Weighted Anderson clusters for a spin-½ Heisenberg strip with three sites, one triangle and three squares per cell

Each cell n ∈ ℤ has spins aₙ, bₙ and cₙ of length ½ (ħ = 1), and

H = Σₙ [aₙ·bₙ + aₙ·cₙ + aₙ·bₙ₊₁ − bₙ·cₙ + cₙ·aₙ₊₁ + cₙ·aₙ₊₂].

Bound the ground-state energy per cell, e, by sharing each coupling among its copies in a finite cluster, equally and then optimally.

Gaps and percentage ranges come from the printed, rounded bounds, and the ranges are rounded outwards (lower ends down, upper ends up).

If the translates of K add up to H, then e is at least K's lowest level. All bounds are verified and rounded outwards. On the consecutive sites c₁, a₂, b₂, c₂, a₃, b₃ (written c₁…b₃), equal shares give

K = (1/2) (a₂·b₂ + a₃·b₃ + c₁·a₂ + c₂·a₃) + a₂·c₂ + a₂·b₃ − b₂·c₂ + c₁·a₃.

The sectors of K begin at −1.731 for total spin 0 (5 multiplets), −2.275 for 1 (9), −1.048 for 2 (5) and 1 for 3 (1). So e ≥ −2.275.

On c₁…c₃, equal shares give

K = (1/2) (a₂·b₂ + a₃·b₃ + a₂·c₂ + a₃·c₃ + c₁·a₂ + c₂·a₃) + a₂·b₃ − (1/2) (b₂·c₂ + b₃·c₃) + c₁·a₃.

The sectors of K begin at −1.885 for total spin ½ (14 multiplets), −2.1665 for 3/2 (14), −0.859 for 5/2 (6) and 1 for 7/2 (1). So e ≥ −2.167.

The lowest multiplet has ⟨a₂·b₂⟩ = −0.314 and ⟨a₃·b₃⟩ = −0.277; ⟨a₂·c₂⟩ = −0.321 and ⟨a₃·c₃⟩ = −0.305; ⟨b₂·c₂⟩ = 0.243 and ⟨b₃·c₃⟩ = 0.212; ⟨c₁·a₂⟩ = −0.279 and ⟨c₂·a₃⟩ = −0.288. To first order, moving part of a positive coupling to a copy with a higher mean, or of a negative coupling to a copy with a lower mean, raises the level. Optimizing and rounding gives

K = 0.46 a₂·b₂ + 0.54 a₃·b₃ + 0.44 a₂·c₂ + 0.56 a₃·c₃ + a₂·b₃ + 0.24 b₂·c₂ − 1.24 b₃·c₃ + 0.52 c₁·a₂ + 0.48 c₂·a₃ + c₁·a₃.

The sectors of K begin at −2.1524 for total spin ½, −2.151 for 3/2, −0.869 for 5/2 and 1 for 7/2. So e ≥ −2.153. This cluster's −2.152 in the table below uses the shares before rounding.

Matrix-product states of bond dimension χ give e ≤ −1.75199 (χ = 2), −1.871 (χ = 4), −1.912 (χ = 8) and −1.914 (χ = 16 to 48). For 11 of the 23 clusters tried, picked by their results, the table has the lower bound with equal shares, that level's total spin, and the bound with optimized shares. A gap is the distance to −1.914 as a fraction of |e| ≈ 1.914.

cluster | spins | states | equal shares | total spin | gap | optimized | gap | time
c₁…b₃ | 6 | 64 | −2.275 | 1 | 19% | −2.275 | 19% | 0.02 s
c₁…c₃ | 7 | 128 | −2.167 | 3/2 | 13% | −2.152 | 12% | 0.07 s
b₁…c₃ | 8 | 256 | −2.150 | 2 | 12% | −2.122 | 11% | 0.1 s
c₁…b₄ | 9 | 512 | −2.057 | 3/2 | 7.5% | −1.982 | 3.6% | 0.2 s
a₁…a₄ | 10 | 1024 | −2.162 | 1 | 13% | −2.105 | 10% | 0.3 s
b₁…b₄ | 10 | 1024 | −2.053 | 2 | 7.3% | −1.975 | 3.2% | 0.4 s
c₁…c₄ | 10 | 1024 | −2.030 | 2 | 6.1% | −1.973 | 3.1% | 0.4 s
b₁…c₄ | 11 | 2048 | −2.026 | 5/2 | 5.9% | −1.969 | 2.9% | 1 s
c₁…b₅ | 12 | 4096 | −2.010 | 2 | 5.0% | −1.954 | 2.1% | 7 s
c₁…c₅ | 13 | 8192 | −1.993 | 5/2 | 4.1% | −1.952 | 2.0% | 11 s
b₁…c₅ | 14 | 16384 | −1.990 | 3 | 4.0% | −1.951 (unconverged) | 1.9% | 16 s

So −1.951 ≤ e ≤ −1.914. The lower bound comes from the row b₁…c₅, by a separate certificate that is not printed. Optimized, c₁…b₄ already beats the −1.990 of 14 spins with equal shares. On b₁…c₄ optimizing gains 0.057. With the rest kept equal, reweighting aₙ·bₙ, aₙ·cₙ, aₙ·bₙ₊₁, cₙ·aₙ₊₁ and cₙ·aₙ₊₂ alone recovers 87% of the unrounded gain; bₙ·cₙ alone, 4% (separate gains need not add up).

On c₁…c₅, the rounded shares below, listed from left to right, prove e ≥ −1.952. At the optimum, some state of the lowest level gives all copies of a term one mean. The means are uncertified.

term | copies' means at equal shares | new shares | common mean at the optimum | trial state
aₙ·bₙ | −0.38, −0.32, −0.33, −0.36 | 0.02, 0.4, 0.52, 0.06 | −0.358 | −0.366
aₙ·cₙ | −0.32, −0.29, −0.34, −0.39 | 0.11, 0.41, 0.46, 0.02 | −0.343 | −0.337
aₙ·bₙ₊₁ | −0.41, −0.37, −0.37 | 0.06, 0.41, 0.53 | −0.356 | −0.340
bₙ·cₙ | 0.23, 0.21, 0.23, 0.24 | −0.75, −0.08, 0.06, −0.23 | 0.234 | 0.228
cₙ·aₙ₊₁ | −0.35, −0.30, −0.31, −0.35 | 0.03, 0.48, 0.46, 0.03 | −0.329 | −0.333
cₙ·aₙ₊₂ | −0.40, −0.34, −0.38 | 0.34, 0.58, 0.08 | −0.331 | −0.310

The classical energy is −1.5, so fluctuations deepen it by 27.6 to 30.1%. Linear spin-wave theory gives −1.8928, above [−1.951, −1.914].

With coupling J on aₙ·bₙ, aₙ·cₙ, aₙ·bₙ₊₁, cₙ·aₙ₊₁ and cₙ·aₙ₊₂, the cluster c₁…c₃ has these rounded best shares. The upper bounds use χ ≤ 16.

J | equal-share bound | shares of aₙ·bₙ | aₙ·cₙ | bₙ·cₙ | cₙ·aₙ₊₁ | e ≥ | e ≤
0.25 | −0.720 | 0.1, 0.15 | 0.1, 0.15 | −0.2, −0.8 | 0.1, 0.15 | −0.717 | −0.656
0.5 | −1.200 | 0.2, 0.3 | 0.2, 0.3 | 0.05, −1.05 | 0.25, 0.25 | −1.194 | −1.073
1.5 | −3.137 | 0.7, 0.8 | 0.7, 0.8 | 0.35, −1.35 | 0.8, 0.7 | −3.114 | −2.757
2 | −4.109 | 0.95, 1.05 | 0.95, 1.05 | 0.45, −1.45 | 1.1, 0.9 | −4.079 | −3.602